Quantum free energy of two trapped particles with a quartic bond at T = 1

With ħ and Boltzmann's constant 1, H = (p_x² + p_y²)/2 + V on the whole plane, and V = x² + (9/2)y² + (x − y)⁴. Bound F = −T ln Z, where Z = tr e^(−H/T).

Bounds are rounded outwards (lower ones down, upper ones up), and the gaps between them come from the printed numbers, unless stated otherwise.

Expanded, V = x⁴ − 4x³y + 6x²y² − 4xy³ + y⁴ + x² + (9/2)y².

Take a Gaussian state centred at 0 with covariances [3/10, 1/15; 1/15, 1/6] in position and [7/5, −1/5; −1/5, 9/5] in momentum. By Wick, ⟨x⁴⟩ = 27/100, ⟨x³y⟩ = 3/50, ⟨x²y²⟩ = 53/900, ⟨xy³⟩ = 1/30, ⟨y⁴⟩ = 1/12, ⟨x²⟩ = 3/10 and ⟨y²⟩ = 1/6, so ⟨H⟩ = 8/5 + 27/100 − 6/25 + 53/150 − 2/15 + 1/12 + 3/10 + 3/4 = 179/60. The covariances' product has eigenvalues (n + ½)² = (52 − 9√2)/150, (52 + 9√2)/150, and those Bose occupations give the entropy S = Σ[(n + 1)ln(n + 1) − n ln n] ≈ 0.5229. Any state has ⟨H⟩ − TS ≥ F (Gibbs–Bogoliubov), so F ≤ 2.4605.

Oscillator states |n,m⟩ of frequencies 5/2 and 7/2 have ⟨H⟩ = (6/25)n² + (24/35)nm + (6/49)m² + (1563/700)n + (3431/980)m + 3302/1225, whose lowest values are 2.696, 5.168, 6.319, 8.121, 9.478, 10.187. By Peierls's inequality their Boltzmann factors sum to at most Z, so all those with n, m ≤ 17 together give F ≤ 2.5846.

From below, V = 2x² − 2xy + (11/2)y² − 1/4 + P with P = (x² − 2xy + y² − 1/2)² ≥ 0. Dropping P lowers every level, and leaves a harmonic well with floor −1/4, Hessian [4, −2; −2, 11] and ω² = (15 − √65)/2, (15 + √65)/2. The floor plus Σ T ln(2 sinh(ω/2T)), about −0.25000 + 0.76249 + 1.66379, gives F ≥ 2.1762.

Golden–Thompson, tr e^(A+B) ≤ tr e^A e^B, puts F above its classical value: Z ≤ (T/2π) ∫e^(−V/T). The first factor is 0.159155, and interval arithmetic puts the integral at most 1.08075, so F ≥ 1.7602.

Jensen's inequality for paths about their centroid (Feynman–Hibbs) smears V with variance 1/(12T) = 1/12 into x⁴ − 4x³y + 6x²y² − 4xy³ + y⁴ + 2x² − 2xy + (11/2)y² + 13/24. The same formula then bounds Z from below, with an integral of at least 0.5083, so F ≤ 2.5146.

Another split, picked for its gap in a larger basis, is V = 5x² − 8xy + (17/2)y² − 4 + P with P = (x² − 2xy + y² − 2)². Now keep P, and let Π project on the harmonic well's states of few quanta. The levels of ΠHΠ bound F from above. Replacing P by the smaller PΠ(ΠPΠ)⁻¹ΠP (Bazley–Fox) bounds it from below, and changes only finitely many harmonic levels, so the rest sum exactly. Gaps are relative to the estimated mean energy above V's minimum, Δ ≈ 3.01.
quanta | states | F ≥ | F ≤ | gap/Δ | time
1 | 3 | 2.168 | 2.562 | 13% | <0.01 s
2 | 6 | 2.403 | 2.460 | 1.9% | <0.01 s
4 | 15 | 2.4377 | 2.4402 | 0.083% | <0.01 s
6 | 28 | 2.43842 | 2.43859 | 0.0056% | <0.01 s
8 | 45 | 2.438442 | 2.438464 | 0.00073% | 0.01 s
12 | 91 | 2.4384454 | 2.4384457 | 1.0×10⁻⁵% | 0.03 s
With 15 states the first levels lie in [2.6076, 2.6081], [4.605, 4.612], [6.29, 6.31], [6.63, 6.65], [8.50, 8.54], [8.66, 8.84]. With the first split, 45 states would leave an unrounded gap of 0.011% of Δ. That split's harmonic bound beats the first row's lower bound.

These are the bounds on F over a range of temperatures, with each simple method's parameters chosen anew.
T | harmonic: F ≥ | classical: F ≥ | 91 states | Gaussian: F ≤ | Peierls: F ≤ | Hibbs: F ≤
2 | 0.972 | 0.969 | [1.384, 1.385] | 1.431 | 1.737 | 1.401
1 | 2.176 | 1.760 | [2.438, 2.439] | 2.461 | 2.585 | 2.515
1/2 | 2.377 | 1.526 | [2.598, 2.599] | 2.612 | 2.692 | 2.995
1/4 | 2.395 | 1.091 | [2.607, 2.608] | 2.619 | 2.696 | 4.445